A one-dimensional mixture of one Bose gas and three Fermi gases with contact repulsion

Spinless particles fill an infinite line, with ħ = 1, total density 1 and pair potentials λc δ(x − x′). We bound the ground-state energy per particle, E, at λ = 0.05, 0.1, 1 and 10.

Species | Density | Mass | c with A | c with B | c with C | c with D
A (boson) | 0.4 | 1 | 4 | 1 | 3 | 3
B (fermion) | 0.4 | 1 | 1 | – | 2 | 1
C (fermion) | 0.1 | 1 | 3 | 2 | – | 3
D (fermion) | 0.1 | 1 | 3 | 1 | 3 | –

Bounds on E and e(γ) are rounded outwards (lower ones down, upper ones up). Gaps come from the printed numbers.

A Lieb–Liniger gas of density n, inverse mass μ and coupling g has the energy density μn³e(γ)/2, with γ = g/(μn). Here e rises from γ at weak coupling to π²/3, and is enclosed from its integral equation, at the unrounded γ. The lowest state of any symmetry is bosonic, so this is a lower bound for any set of species that share μ and g. Split H into such pieces, where the μ's of those that hold a species add to at most its 1/mass, and the g's of those that hold a pair to at most its λc. The pieces' energies add to a lower bound. Like fermions never meet, so their coupling counts as ∞.

λ | Piece | n | μ | g | γ | e(γ) ≥ | Energy
0.05 | ABCD | 1 | 0.037 | 0.05 | 1.35 | 0.8000 | 0.01480
0.05 | ACD | 0.6 | 0.46 | 0.1 | 0.362 | 0.2782 | 0.01382
0.05 | BC | 0.5 | 0.0089 | 0.05 | 11.2 | 2.391 | 0.00133
0.05 | A | 0.4 | 0.503 | 0.05 | 0.249 | 0.1999 | 0.00322
0.05 | B | 0.4 | 0.9541 | ∞ | ∞ | 3.289 | 0.10042
0.05 | C | 0.1 | 0.4941 | ∞ | ∞ | 3.289 | 0.00081
0.05 | D | 0.1 | 0.503 | ∞ | ∞ | 3.289 | 0.00083
So E ≥ 0.1352.
0.1 | ABCD | 1 | 0.074 | 0.1 | 1.35 | 0.8000 | 0.02960
0.1 | ACD | 0.6 | 0.62 | 0.2 | 0.538 | 0.3888 | 0.02603
0.1 | BC | 0.5 | 0.018 | 0.1 | 11.1 | 2.383 | 0.00268
0.1 | A | 0.4 | 0.306 | 0.1 | 0.817 | 0.5461 | 0.00535
0.1 | B | 0.4 | 0.908 | ∞ | ∞ | 3.289 | 0.09557
0.1 | C | 0.1 | 0.288 | ∞ | ∞ | 3.289 | 0.00047
0.1 | D | 0.1 | 0.306 | ∞ | ∞ | 3.289 | 0.00050
So E ≥ 0.1602.
1 | ABCD | 1 | 0.4 | 1 | 2.50 | 1.211 | 0.2422
1 | ACD | 0.6 | 0.51 | 2 | 6.54 | 1.987 | 0.1094
1 | BC | 0.5 | 0.085 | 1 | 23.5 | 2.798 | 0.0149
1 | A | 0.4 | 0.09 | 1 | 27.8 | 2.865 | 0.0083
1 | B | 0.4 | 0.515 | ∞ | ∞ | 3.289 | 0.0542
1 | C | 0.1 | 0.005 | ∞ | ∞ | 3.289 | 8×10⁻⁶
1 | D | 0.1 | 0.09 | ∞ | ∞ | 3.289 | 0.0001
So E ≥ 0.429.
10 | ABCD | 1 | 1 | 10 | 10.0 | 2.310 | 1.155
So E ≥ 1.15. Unused coupling: AA 30, AC 20, AD 20, BC 10, CD 20.

From above, a group of species shares one Lieb–Liniger wavefunction, with μ averaged over its particles and g over its pairs. Groups that overlap are independent, and add the mean field λc n n′ for each two of their species. Separate domains divide the line; n is then the density inside one, and its energy is weighted by its share.

λ | Group | Domain (share) | n | μ | g | γ | e(γ) ≤ | Energy
0.05 | A | 1 (1) | 0.4 | 1 | 0.2 | 0.500 | 0.3660 | 0.01171
0.05 | B | 1 (1) | 0.4 | 1 | ∞ | ∞ | 3.290 | 0.10528
0.05 | C | 1 (1) | 0.1 | 1 | ∞ | ∞ | 3.290 | 0.00165
0.05 | D | 1 (1) | 0.1 | 1 | ∞ | ∞ | 3.290 | 0.00165
Mean field adds 0.02750, so E ≤ 0.1478.
0.1 | A | 1 (1) | 0.4 | 1 | 0.4 | 1.00 | 0.6393 | 0.02046
0.1 | B | 1 (1) | 0.4 | 1 | ∞ | ∞ | 3.290 | 0.10528
0.1 | C | 1 (1) | 0.1 | 1 | ∞ | ∞ | 3.290 | 0.00165
0.1 | D | 1 (1) | 0.1 | 1 | ∞ | ∞ | 3.290 | 0.00165
Mean field adds 0.05500, so E ≤ 0.1841.
1 | A | 1 (0.76) | 10/19 | 1 | 4 | 7.60 | 2.107 | 0.1167
1 | B | 1 (0.76) | 10/19 | 1 | ∞ | ∞ | 3.290 | 0.1823
1 | C | 2 (0.24) | 5/12 | 1 | ∞ | ∞ | 3.290 | 0.0286
1 | D | 2 (0.24) | 5/12 | 1 | ∞ | ∞ | 3.290 | 0.0286
Mean field adds 0.3355, so E ≤ 0.692.
10 | A | 1 (0.39) | 40/39 | 1 | 40 | 39.0 | 2.978 | 0.627
10 | BCD | 2 (0.61) | 60/61 | 1 | ∞ | ∞ | 3.290 | 0.955
So E ≤ 1.59.

Method | λ = 0.05 | λ = 0.1 | λ = 1 | λ = 10
E ≥, pieces of one species (0.03 s per λ) | 0.1202 | 0.1290 | 0.182 | 0.20
E ≥, pieces of up to two species (0.1 s) | 0.1285 | 0.1466 | 0.322 | 0.64
E ≥, pieces of up to three species (0.2 s) | 0.1344 | 0.1590 | 0.404 | 0.87
E ≥, pieces of up to four species (0.2 s) | 0.1352 | 0.1602 | 0.429 | 1.15
E ≤, all independent | 0.1478 | 0.1841 | 0.733 | 5.71
E ≤, one group | 1.6450 | 1.6450 | 1.645 | 1.65
E ≤, all apart | 0.5792 | 0.6717 | 1.207 | 1.59
E ≤, best grouping | 0.1478 | 0.1841 | 0.692 | 1.59
best gap/upper bound | 8.5% | 13% | 38% | 28%